Enclosing the natural occupation numbers of CaP

CaP has a bond of 2.52 Å, with z pointing from Ca to P. Ĥ is the Coulomb Hamiltonian of 7 electrons (28 more are frozen) in 8 orbitals: 9σ² 10σ² 4π³ of Hartree–Fock (ROHF) in cc-pVTZ, and the 4 virtual combinations closest to the ANO-RCC-MB space. Its rounded integrals define a finite-basis problem, not the continuum one. Energies are in mEh, with totals counted from E(ROHF) = −1017.443 Eh. The spin-averaged Fock levels are 9σ −623 (85% on P), 10σ −234 (72% on P), 4π −223/−91, 11σ −12 (80% on Ca), 5π 75/80 and 12σ 178 (78% on Ca). Percentages are uncertified weights of orbitals on atoms and, below, of vectors in excitations i → a of the ROHF determinant (only the largest are listed).

ψ is the lowest of 588 ²B₂ states (in C₂v), and n₁ ≥ … ≥ n₈ are the eigenvalues of its spin-summed one-electron density matrix. Given sharp floors L under its energy and β under the next level, bound them from the energies E and occupations of trial states φ: Ritz vectors in the Hartree–Fock determinant's Krylov spaces. Bounds are rounded outwards. Widths are taken from the printed bounds; other table entries, intermediate steps and diagnostics use unrounded values.

As an exception, sums of occupations come from their rounded bounds. The margin (±) from Weyl's inequality is rounded up.

The second ²B₂ level (82% 10σ → 11σ), rounded down, is β = 17. A verified Cholesky factorization of Ĥ − β plus a rank-one term proves that only ψ lies below it (this step needs the whole matrix, and is not timed below). A converged Temple bound gives L ≈ −41.260. By Eckart, the angle between φ and ψ has sin²θ ≤ (E − L)/(β − L). Half of any orbital's occupation is a probability, sin²α, and no measurement separates two states by more than their angle, so α moves by at most θ. By min–max this holds for each n_k.

Krylov 6 lies 3.5427 above L, so θ ≤ arcsin √(3.5427/58.260) ≈ 0.2492. Its n₅ = 0.1638 has α = 0.2902, so ψ's lies between 2 sin²(0.2902 − θ) and 2 sin²(0.2902 + θ), in [0.003, 0.528]. Its n₃ = 1.8288 has α = 1.2739, so ψ's lies between 2 sin²(1.2739 − θ) and 2 sin²(1.2739 + θ), in [1.460, 1.996]. Weyl's inequality with the trace distance gives only n₅ = 0.1638 ± 0.494, which does not even prove it positive. The last column divides by the uncertified true n₅ = 0.250.
φ | dimension | ms to find φ | E − L | θ ≤ | true θ (uncertified) | n₃ of φ | of ψ | n₅ of φ | of ψ | width/n₅
ROHF | 1 | <0.1 | 41.3 | 1.01 | 0.47 | 2 | [0.583, 2] | 0 | [0, 1.417] | 5.7
Krylov 2 | 2 | 2 | 18.3 | 0.595 | 0.37 | 1.9647 | [1.114, 2] | 0.0363 | [0, 0.890] | 3.6
Krylov 4 | 4 | 5 | 6.74 | 0.348 | 0.27 | 1.8756 | [1.363, 2] | 0.1163 | [0, 0.621] | 2.5
Krylov 6 | 6 | 7 | 3.54 | 0.250 | 0.21 | 1.8288 | [1.460, 1.996] | 0.1638 | [0.003, 0.528] | 2.1
Krylov 8 | 8 | 8 | 1.84 | 0.179 | 0.15 | 1.7987 | [1.537, 1.959] | 0.1968 | [0.039, 0.457] | 1.7
Krylov 12 | 12 | 13 | 0.386 | 0.0816 | 0.061 | 1.7655 | [1.650, 1.860] | 0.2293 | [0.136, 0.343] | 0.83
Krylov 16 | 16 | 23 | 0.0386 | 0.0258 | 0.016 | 1.7479 | [1.712, 1.782] | 0.2463 | [0.213, 0.282] | 0.28
Krylov 24 | 24 | 32 | 0.000445 | 0.00277 | 0.0016 | 1.7441 | [1.7403, 1.7478] | 0.2504 | [0.2467, 0.2541] | 0.030

With Krylov 24's θ ≤ 0.00277:
occupation | φ's natural orbital | in φ | α | in ψ
n₁ | 100% 9σ | 1.9942 | 1.5167 | [1.9935, 1.9948]
n₂ | 100% 4π | 1.9657 | 1.4395 | [1.9642, 1.9672]
n₃ | 99% 10σ | 1.7441 | 1.2050 | [1.7403, 1.7478]
n₄ | 100% 4π | 0.9939 | 0.7824 | [0.988, 1]
n₅ | 95% 11σ | 0.2504 | 0.3617 | [0.2467, 0.2541]
n₆ | 100% 5π | 0.0332 | 0.1293 | [0.0318, 0.0347]
n₇ | 100% 5π | 0.0098 | 0.0700 | [0.0090, 0.0106]
n₈ | 96% 12σ | 0.0087 | 0.0659 | [0.0079, 0.0095]

The weak occupations, from n₅ on, add up to [0.295, 0.309], while 7 less the others gives [0.290, 0.314]. Between 0.02 and 1.98, a common rule for choosing active orbitals, lie n₂ to n₆, and provably no others. Lowering L by 0.1 would widen n₅ to [0.198, 0.308], by 1 to [0.105, 0.447] and by 10 to [0, 0.939].

Varying Ca–P, with new orbitals, Krylov 24 gives:
Ca–P | E − L | β − L | θ ≤ | n₃ of φ | of ψ | n₅ of φ | of ψ
2.20 Å | 0.000227 | 64 | 0.00188 | 1.8159 (10σ) | [1.8137, 1.8181] | 0.1802 (11σ) | [0.1780, 0.1824]
2.52 Å | 0.000445 | 58 | 0.00277 | 1.7441 (10σ) | [1.7403, 1.7478] | 0.2504 (11σ) | [0.2467, 0.2541]
2.90 Å | 0.000715 | 56 | 0.00359 | 1.6600 (10σ) | [1.654, 1.666] | 0.3309 (11σ) | [0.325, 0.337]
3.40 Å | 0.00226 | 46 | 0.00704 | 1.6226 (10σ) | [1.611, 1.634] | 0.3587 (11σ) | [0.347, 0.370]
4.00 Å | 0.176 | 17 | 0.102 | 1.5834 (10σ) | [1.408, 1.735] | 0.4462 (11σ) | [0.290, 0.625]

So n₅ rises at each step up to 3.40 Å.